Ternary alloy on the diamond lattice: how to share the energy among clusters

The infinite diamond lattice has sites (0,0,0), (1,1,1), repeated with periods (2,2,0), (2,0,2) and (0,2,2), with metric R² = x² + y² + z². Each site holds an atom X, Y or Z. An X or Y has the energy −μ, and a pair of them has V, labelled by its symmetry class and species. Z has no energy.

class | R² | example | pairs per site
1 | 3 | (0,0,0) to (1,1,1) | 2
3 | 11 | (0,0,0) to (−3,1,1) | 6

Bound the ground-state energy per site, E₀, for (V₁_XX, V₁_YY, V₁_XY, V₃_XX, V₃_YY, V₃_XY, μ_X, μ_Y) = (6, −5, 6, 2, 1, −1, 21, 8), (8, 7, 3, −1, 1, 2, 10, 16) and (5, −1, 2, 1, 1, −1, 6, 1).

With θ and P the fractions of sites and of ordered pairs that hold those species, the energy per site is E = 2V₁_XX P₁_XX + 2V₁_YY P₁_YY + 4V₁_XY P₁_XY + 6V₃_XX P₃_XX + 6V₃_YY P₃_YY + 12V₃_XY P₃_XY − μ_X θ_X − μ_Y θ_Y. If a cluster's energy ε averages to E over its symmetry images, then E₀ ≥ min ε. Equal shares divide each coefficient by the number of such terms in the cluster. Optimized shares, from a linear program, move weight between terms that are congruent under the lattice's symmetries. Consistent marginals also allow differences of congruent products that are not in H, which average to zero too. Every bound is checked exactly on all states. The clusters need not be nested, and a site's letter also stands for its value.

sites | cluster | terms in θ_X, θ_Y, P₁_XX, P₁_YY, P₁_XY, P₃_XX, P₃_YY, P₃_XY | states up to symmetry
4 | a (2,−2,0), b (0,0,0), c (3,−1,1), d (1,1,1) | 4, 4, 2, 2, 4, 2, 2, 4 | 27
6 | a (1,−1,−1), b (2,−2,0), c (0,0,0), d (3,−1,1), e (1,1,1), f (2,0,2) | 6, 6, 6, 6, 12, 3, 3, 6 | 92
8 | a (1,−1,−1), b (3,1,−1), c (2,−2,0), d (0,0,0), e (3,−1,1), f (1,1,1), g (0,−2,2), k (2,0,2) | 8, 8, 6, 6, 12, 9, 9, 18 | 771

The 4-site cluster can be checked by hand. The table below lists its states up to symmetry, with their sums of the terms in θ_X, θ_Y, P₁_XX, P₁_YY, P₁_XY, P₃_XX, P₃_YY, P₃_XY, and their energies.
For (6, −5, 6, 2, 1, −1, 21, 8), equal shares for (θ_X, θ_Y, P₁_XX, P₁_YY, P₁_XY, P₃_XX, P₃_YY, P₃_XY) are (−21/4, −2, 6, −5, 6, 6, 3, −3), which gives ε₁ ≥ −39/2.
For (8, 7, 3, −1, 1, 2, 10, 16), equal shares are (−5/2, −4, 8, 7, 3, −3, 3, 6), which gives ε₂ ≥ −9.
For (5, −1, 2, 1, 1, −1, 6, 1), equal shares are (−3/2, −1/4, 5, −1, 2, 3, 3, −3), which gives ε₃ ≥ −6.

abcd | sums of its terms | 4ε₁ | 2ε₂ | 4ε₃
ZZZZ | 0, 0, 0, 0, 0, 0, 0, 0 | 0 | 0 | 0
ZZZX | 1, 0, 0, 0, 0, 0, 0, 0 | −21 | −5 | −6
ZZZY | 0, 1, 0, 0, 0, 0, 0, 0 | −8 | −8 | −1
ZZXX | 2, 0, 0, 0, 0, 0, 0, 0 | −42 | −10 | −12
ZZXY | 1, 1, 0, 0, 0, 0, 0, 0 | −29 | −13 | −7
ZZYY | 0, 2, 0, 0, 0, 0, 0, 0 | −16 | −16 | −2
ZXZX | 2, 0, 1, 0, 0, 0, 0, 0 | −18 | 6 | 8
ZXZY | 1, 1, 0, 0, 1, 0, 0, 0 | −5 | −7 | 1
ZXXZ | 2, 0, 0, 0, 0, 1, 0, 0 | −18 | −16 | 0
ZXXX | 3, 0, 1, 0, 0, 1, 0, 0 | −15 | −5 | 14
ZXXY | 2, 1, 0, 0, 1, 1, 0, 0 | −2 | −18 | 7
ZXYZ | 1, 1, 0, 0, 0, 0, 0, 1 | −41 | −1 | −19
ZXYX | 2, 1, 1, 0, 0, 0, 0, 1 | −38 | 10 | −5
ZXYY | 1, 2, 0, 0, 1, 0, 0, 1 | −25 | −3 | −12
ZYZY | 0, 2, 0, 1, 0, 0, 0, 0 | −36 | −2 | −6
ZYXX | 2, 1, 0, 0, 1, 0, 0, 1 | −38 | 0 | −17
ZYXY | 1, 2, 0, 1, 0, 0, 0, 1 | −69 | 5 | −24
ZYYZ | 0, 2, 0, 0, 0, 0, 1, 0 | −4 | −10 | 10
ZYYX | 1, 2, 0, 0, 1, 0, 1, 0 | −1 | −9 | 12
ZYYY | 0, 3, 0, 1, 0, 0, 1, 0 | −32 | −4 | 5
XXXX | 4, 0, 2, 0, 0, 2, 0, 0 | 12 | 0 | 40
XXXY | 3, 1, 1, 0, 1, 1, 0, 1 | −11 | 5 | 9
XXYY | 2, 2, 0, 0, 2, 0, 0, 2 | −34 | 10 | −22
XYXY | 2, 2, 1, 1, 0, 0, 0, 2 | −78 | 28 | −22
XYYX | 2, 2, 0, 0, 2, 1, 1, 0 | 26 | −14 | 26
XYYY | 1, 3, 0, 1, 1, 0, 1, 1 | −41 | 9 | −5
YYYY | 0, 4, 0, 2, 0, 0, 2, 0 | −48 | 8 | 12

For (6, −5, 6, 2, 1, −1, 21, 8), take species X where x + y − z ≡ 1 mod 8; species Z for 0; otherwise species Y (4-site cell). Its moments (θ_X, θ_Y, P₁_XX, P₁_YY, P₁_XY, P₃_XX, P₃_YY, P₃_XY) are (1/4, 1/2, 0, 3/8, 1/16, 0, 1/8, 3/16), so E₀ ≤ −13. The table gives a lowest state of each cluster under equal shares, and its lower bounds. Gaps, in brackets, are relative to the ordering energy (a uniformly random configuration’s energy minus this one’s), −55/9 + 13 = 62/9. An entry “same” repeats the bound to its left.

sites | lowest state | equal | optimized | marginals
4 | XYXY | −39/2 (94%) | same | same
6 | XXXYYY | −95/6 (41%) | same | same
8 | YXYYYYXY | −93/4 (149%) | −131/9 (23%) | −172/13 (3.3%)

So −172/13 ≤ E₀ ≤ −13. On 8 sites equal shares pick YXYYYYXY, which, averaged over the cluster's symmetries, gives ⟨bˣ⟩ = 1 but ⟨aˣ⟩ = 0 (aˣ is 1 if a holds X, and otherwise 0), although these are congruent. On 8 sites optimized shares still allow XYXXYYYY (2/3) and YXYYYYXY (1/3), which give ⟨aʸcʸdʸkʸ⟩ = 1/3 but ⟨aʸbʸcʸeʸ⟩ = 1/9.

For (8, 7, 3, −1, 1, 2, 10, 16), take species Y where x ≡ 0 mod 2; otherwise species Z (2-site cell). Its moments are (0, 1/2, 0, 0, 0, 0, 0, 0), so E₀ ≤ −8. Gaps, in brackets, are relative to the ordering energy, −4/3 + 8 = 20/3. Consistent marginals gain nothing over optimized shares on these clusters.

sites | lowest state | equal | optimized
4 | ZXXY | −9 (15%) | same
6 | ZXYZXY | −26/3 (10%) | same
8 | ZXXXZZYX | −9 (15%) | −8

So E₀ = −8. On 8 sites equal shares pick ZXXXZZYX, which gives ⟨bʸ⟩ = 1/2 but ⟨aʸ⟩ = 0.

For (5, −1, 2, 1, 1, −1, 6, 1), take species Y where x ≡ 1 mod 2; otherwise species X (2-site cell). Its moments are (1/2, 1/2, 0, 0, 1/2, 0, 0, 1/2), so E₀ ≤ −11/2. Gaps, in brackets, are relative to the ordering energy, −5/9 + 11/2 = 89/18. Consistent marginals gain nothing over optimized shares on these clusters.

sites | lowest state | equal | optimized
4 | ZYXY | −6 (10%) | same
6 | ZXXYYY | −35/6 (6.7%) | same
8 | YXYYYYXY | −25/4 (15%) | −11/2

So E₀ = −11/2. On 8 sites equal shares pick YXYYYYXY, which gives ⟨aʸkʸ⟩ = 1 but ⟨aʸgʸ⟩ = 0.

The linear programs for the two largest clusters took 0.04 s on 6 sites and 0.3 s on 8 sites.